Closed-form bounds for 1,1-diphenylethylene in the Hubbard model

The molecule is C₁₄H₁₂, with the SMILES C=C(c1ccccc1)c1ccccc1. Its 14 carbons, numbered in that order, have one π orbital each, and the 15 bonds are 1–2–…–8, 9–10–11–12–13–14, 2–9, 3–8 and 9–14. The Hamiltonian is H = −t Σ hᵢⱼ + U Σ nᵢ↑nᵢ↓, where hᵢⱼ = Σσ (c†ᵢσ cⱼσ + h.c.) hops along a bond. Here t = 1 and U = 12, so energies are in units of t.

We bracket E₀, the lowest energy of this finite lattice model with 14 π electrons, from the bond graph and its spectrum. Working figures are rounded, while bounds come from interval arithmetic.

Bounds are rounded outwards (lower ones down, upper ones up), and working figures to the nearest. Gaps and percentages come from the printed bounds.

The graph is bipartite, with the seven atoms 1, 3, 5, 7, 9, 11 and 13 on one sublattice and seven on the other, so by Lieb's theorem the ground state has spin 0. Its adjacency matrix A has no zero eigenvalues, and the eigenvalues are ±x, where y = x² solves y⁷ − 15y⁶ + 86y⁵ − 242y⁴ + 361y³ − 287y² + 112y − 16 = 0. So x = 2.30725, 2, 1.53555, 1 (three times) and 0.56451. Dropping the repulsion gives E₀ ≥ −2Σx ≥ −18.815.

At half filling the repulsion equals 6Σ(nᵢ − 1)². Shared equally among each atom's bonds, it leaves 15 dimers, whose lowest states are singlets at w/2 − √(w²/4 + 4), with w the mean of 12/degree over the two ends.

degrees | bonds | w | energy ≥
1 and 3 | 1 | 8 | −0.4722
2 and 2 | 8 | 6 | −0.6056
2 and 3 | 4 | 5 | −0.7016
3 and 3 | 2 | 4 | −0.8285

These add up to −9.7804. Give each atom all of its repulsion and half of each hop. Its d neighbours act as one orbital with hopping √d/2, so that star's lowest energy is 3 − √(9 + d). With one of degree 1, 10 of degree 2 and three of degree 3, E₀ ≥ −0.1623 − 10×0.3167 − 3×0.4642 = −4.7219.

Langer and Mattis's bound splits H − 42 by spin, into two copies of Tσ + 3Σsᵢ(nᵢσ − ½), where Tσ is one spin's hopping and sᵢ = 2nᵢ,−σ − 1 = ±1 is conserved. With s the diagonal matrix of those signs, each is at least −½tr√(A² + 9 − 3(As + sA)). Changing sign on one sublattice reverses only the last term, so by concavity it can be dropped:
E₀ ≥ 42 − tr√(A² + 9) ≈ 42 − 2(3.7846 + 3.6056 + 3.3702 + 3×3.1623 + 3.0526) = −4.5998, and the certified bound is E₀ ≥ −4.600.

For upper bounds, let the two spins fill the negative levels of −A with opposite staggered potentials ±Δ. At Δ = 5.8, with ω = √(x² + Δ²), each eigenvalue ±x contributes −x²/ω to the hopping energy and Δ/ω to the total staggered moment.

x | eigenvalues | ω | x²/ω | Δ/ω
2.30725 | 2 | 6.24207 | 0.85283 | 0.92918
2.00000 | 2 | 6.13514 | 0.65198 | 0.94537
1.53555 | 2 | 5.99983 | 0.39300 | 0.96669
1.00000 | 6 | 5.88558 | 0.16991 | 0.98546
0.56451 | 2 | 5.82741 | 0.05468 | 0.99530

The hopping energy is −4.92444, and the moment per atom is m = 0.970417. Each atom's double occupancy is (1 − mᵢ²)/4, and uneven moments only lower the total, so this spin-density wave's repulsion is at most 42(1 − m²) ≈ 2.44822, and E₀ ≤ −2.476.

A product of singlets puts the six-electron ground state on the hexagons {3, 4, 5, 6, 7, 8} and {9, 10, 11, 12, 13, 14} (at most −1.3998 each) and the two-electron one on 1–2 (6 − √40 = −0.3246). The other two bonds average to zero, so E₀ ≤ −3.124.

With the product of singlets, −4.600 ≤ E₀ ≤ −3.124, a gap of 47% of that state's binding energy from separate atoms. Redoing the closed-form constructions at other U, with Δ retuned (to 0, the free determinant, for U ≤ 2), gives:

U | E₀ ≥ | ≤ spin-density wave | ≤ product of singlets | gap to the best of these
0.5 | −17.164 | −17.064 | −16.315 | 0.59%
1 | −15.704 | −15.314 | −14.763 | 2.5%
2 | −13.291 | −11.814 | −12.054 | 10%
4 | −9.949 | −6.944 | −8.165 | 22%
8 | −6.380 | −3.671 | −4.568 | 40%
16 | −3.567 | −1.864 | −2.366 | 51%